Testing the correlations of five spins 1/2

Let Cᵢⱼ = 4⟨Sᵢ·Sⱼ⟩, with ħ = 1. Does any state have these values?
  (a) C₁₂ = −1.2, C₁₃ = −0.3, C₁₄ = −1.1, C₁₅ = −1, C₂₃ = −1.5, C₂₄ = −0.6, C₂₅ = −0.1, C₃₄ = −0.9, C₃₅ = −1.4, C₄₅ = −0.7
  (b) C₁₂ = −0.3, C₁₃ = −0.1, C₁₄ = −0.6, C₁₅ = −2.2, C₂₃ = −0.5, C₂₄ = −2.2, C₂₅ = −0.4, C₃₄ = −0.5, C₃₅ = −0.6, C₄₅ = −0.1
  (c) C₁₂ = −1.8, C₁₃ = −0.4, C₁₄ = −0.9, C₁₅ = −1.2, C₂₃ = −0.7, C₂₄ = −0.3, C₂₅ = 0.1, C₃₄ = −1.6, C₃₅ = −1.2, C₄₅ = −0.2

(a) Each lies in a pair's range, [−3, 1]. The total spin S of a group fixes Σ Sᵢ·Sⱼ over its pairs at [S(S+1) − Σ s(s+1)]/2, and two groups with largest spins a ≥ b have a scalar product of at least −b(a + 1). So sums of C have floors, which the tables test on each group of sites.

For three sites, the sum over all pairs is at least 4·(3/4 − 3·(3/4))/2, at S = 1/2. The sum from each site in turn to the rest, such as C₁₂ + C₁₃, is at least 4·(−1/2)·2.
sites | all pairs ≥ −3 | each site with the rest ≥ −4
1 2 3 | −3 | −1.5, −2.7, −1.8
1 2 4 | −2.9 | −2.3, −1.8, −1.7
1 2 5 | −2.3 | −2.2, −1.3, −1.1
1 3 4 | −2.3 | −1.4, −1.2, −2
1 3 5 | −2.7 | −1.3, −1.7, −2.4
1 4 5 | −2.8 | −2.1, −1.8, −1.7
2 3 4 | −3 | −2.1, −2.4, −1.5
2 3 5 | −3 | −1.6, −2.9, −1.5
2 4 5 | −1.4 | −0.7, −1.3, −0.8
3 4 5 | −3 | −2.3, −1.6, −2.1

For four sites, the sum over all pairs is at least 4·(0 − 4·(3/4))/2, at S = 0. The sum from each site in turn to the rest, such as C₁₂ + C₁₃ + C₁₄, is at least 4·(−1/2)·(5/2). The three ways of splitting them into two pairs give sums such as C₁₃ + C₁₄ + C₂₃ + C₂₄, of at least 4·(−1)·2.
sites | all pairs ≥ −6 | each site with the rest ≥ −5 | two against two ≥ −8
1 2 3 4 | −5.6 | −2.6, −3.3, −2.7, −2.6 | −3.5, −4.7, −3
1 2 3 5 | −5.5 | −2.5, −2.8, −3.2, −2.5 | −2.9, −5.1, −3
1 2 4 5 | −4.7 | −3.3, −1.9, −2.4, −1.8 | −2.8, −3.5, −3.1
1 3 4 5 | −5.4 | −2.4, −2.6, −2.7, −3.1 | −4.4, −2.9, −3.5
2 3 4 5 | −5.2 | −2.2, −3.8, −2.2, −2.2 | −3, −3.2, −4.2

For five sites, the sum over all pairs is at least 4·(3/4 − 5·(3/4))/2, at S = 1/2. The sum from each site in turn to the rest, such as C₁₂ + C₁₃ + C₁₄ + C₁₅, is at least 4·(−1/2)·3.
sites | all pairs ≥ −6 | each site with the rest ≥ −6
1 2 3 4 5 | −8.8 | −3.6, −3.4, −4.1, −3.3, −3.2

So no state has them: C₁₂ + C₁₃ + C₁₄ + C₁₅ + C₂₃ + C₂₄ + C₂₅ + C₃₄ + C₃₅ + C₄₅ = −1.2 − 0.3 − 1.1 − 1 − 1.5 − 0.6 − 0.1 − 0.9 − 1.4 − 0.7 = −8.8 is 47% beyond its floor.

(b) Each lies in a pair's range, [−3, 1].

sites | all pairs ≥ −3 | each site with the rest ≥ −4
1 2 3 | −0.9 | −0.4, −0.8, −0.6
1 2 4 | −3.1 | −0.9, −2.5, −2.8
1 2 5 | −2.9 | −2.5, −0.7, −2.6
1 3 4 | −1.2 | −0.7, −0.6, −1.1
1 3 5 | −2.9 | −2.3, −0.7, −2.8
1 4 5 | −2.9 | −2.8, −0.7, −2.3
2 3 4 | −3.2 | −2.7, −1, −2.7
2 3 5 | −1.5 | −0.9, −1.1, −1
2 4 5 | −2.7 | −2.6, −2.3, −0.5
3 4 5 | −1.2 | −1.1, −0.6, −0.7

So no state has them: C₂₃ + C₂₄ + C₃₄ = −0.5 − 2.2 − 0.5 = −3.2 is 6.7% beyond its floor, and is one of two sums in this table that fail.

(c) Each lies in a pair's range, [−3, 1].

sites | all pairs ≥ −3 | each site with the rest ≥ −4
1 2 3 | −2.9 | −2.2, −2.5, −1.1
1 2 4 | −3 | −2.7, −2.1, −1.2
1 2 5 | −2.9 | −3, −1.7, −1.1
1 3 4 | −2.9 | −1.3, −2, −2.5
1 3 5 | −2.8 | −1.6, −1.6, −2.4
1 4 5 | −2.3 | −2.1, −1.1, −1.4
2 3 4 | −2.6 | −1, −2.3, −1.9
2 3 5 | −1.8 | −0.6, −1.9, −1.1
2 4 5 | −0.4 | −0.2, −0.5, −0.1
3 4 5 | −3 | −2.8, −1.8, −1.4

For four sites, the sum over all pairs is at least 4·(0 − 4·(3/4))/2, at S = 0. The sum from each site in turn to the rest, such as C₁₂ + C₁₃ + C₁₄, is at least 4·(−1/2)·(5/2). The three ways of splitting them into two pairs give sums such as C₁₃ + C₁₄ + C₂₃ + C₂₄, of at least 4·(−1)·2.
sites | all pairs ≥ −6 | each site with the rest ≥ −5 | two against two ≥ −8
1 2 3 4 | −5.7 | −3.1, −2.8, −2.7, −2.8 | −2.3, −5, −4.1
1 2 3 5 | −5.2 | −3.4, −2.4, −2.3, −2.3 | −2.2, −4.9, −3.3
1 2 4 5 | −4.3 | −3.9, −2, −1.4, −1.3 | −2.3, −3.5, −2.8
1 3 4 5 | −5.5 | −2.5, −3.2, −2.7, −2.6 | −4.9, −3.4, −2.7
2 3 4 5 | −3.9 | −0.9, −3.5, −2.1, −1.3 | −3, −2.4, −2.4

For five sites, the sum over all pairs is at least 4·(3/4 − 5·(3/4))/2, at S = 1/2. The sum from each site in turn to the rest, such as C₁₂ + C₁₃ + C₁₄ + C₁₅, is at least 4·(−1/2)·3.
sites | all pairs ≥ −6 | each site with the rest ≥ −6
1 2 3 4 5 | −8.2 | −4.3, −2.7, −3.9, −3, −2.5

So no state has them: C₁₂ + C₁₃ + C₁₄ + C₁₅ + C₂₃ + C₂₄ + C₂₅ + C₃₄ + C₃₅ + C₄₅ = −1.8 − 0.4 − 0.9 − 1.2 − 0.7 − 0.3 + 0.1 − 1.6 − 1.2 − 0.2 = −8.2 is 37% beyond its floor.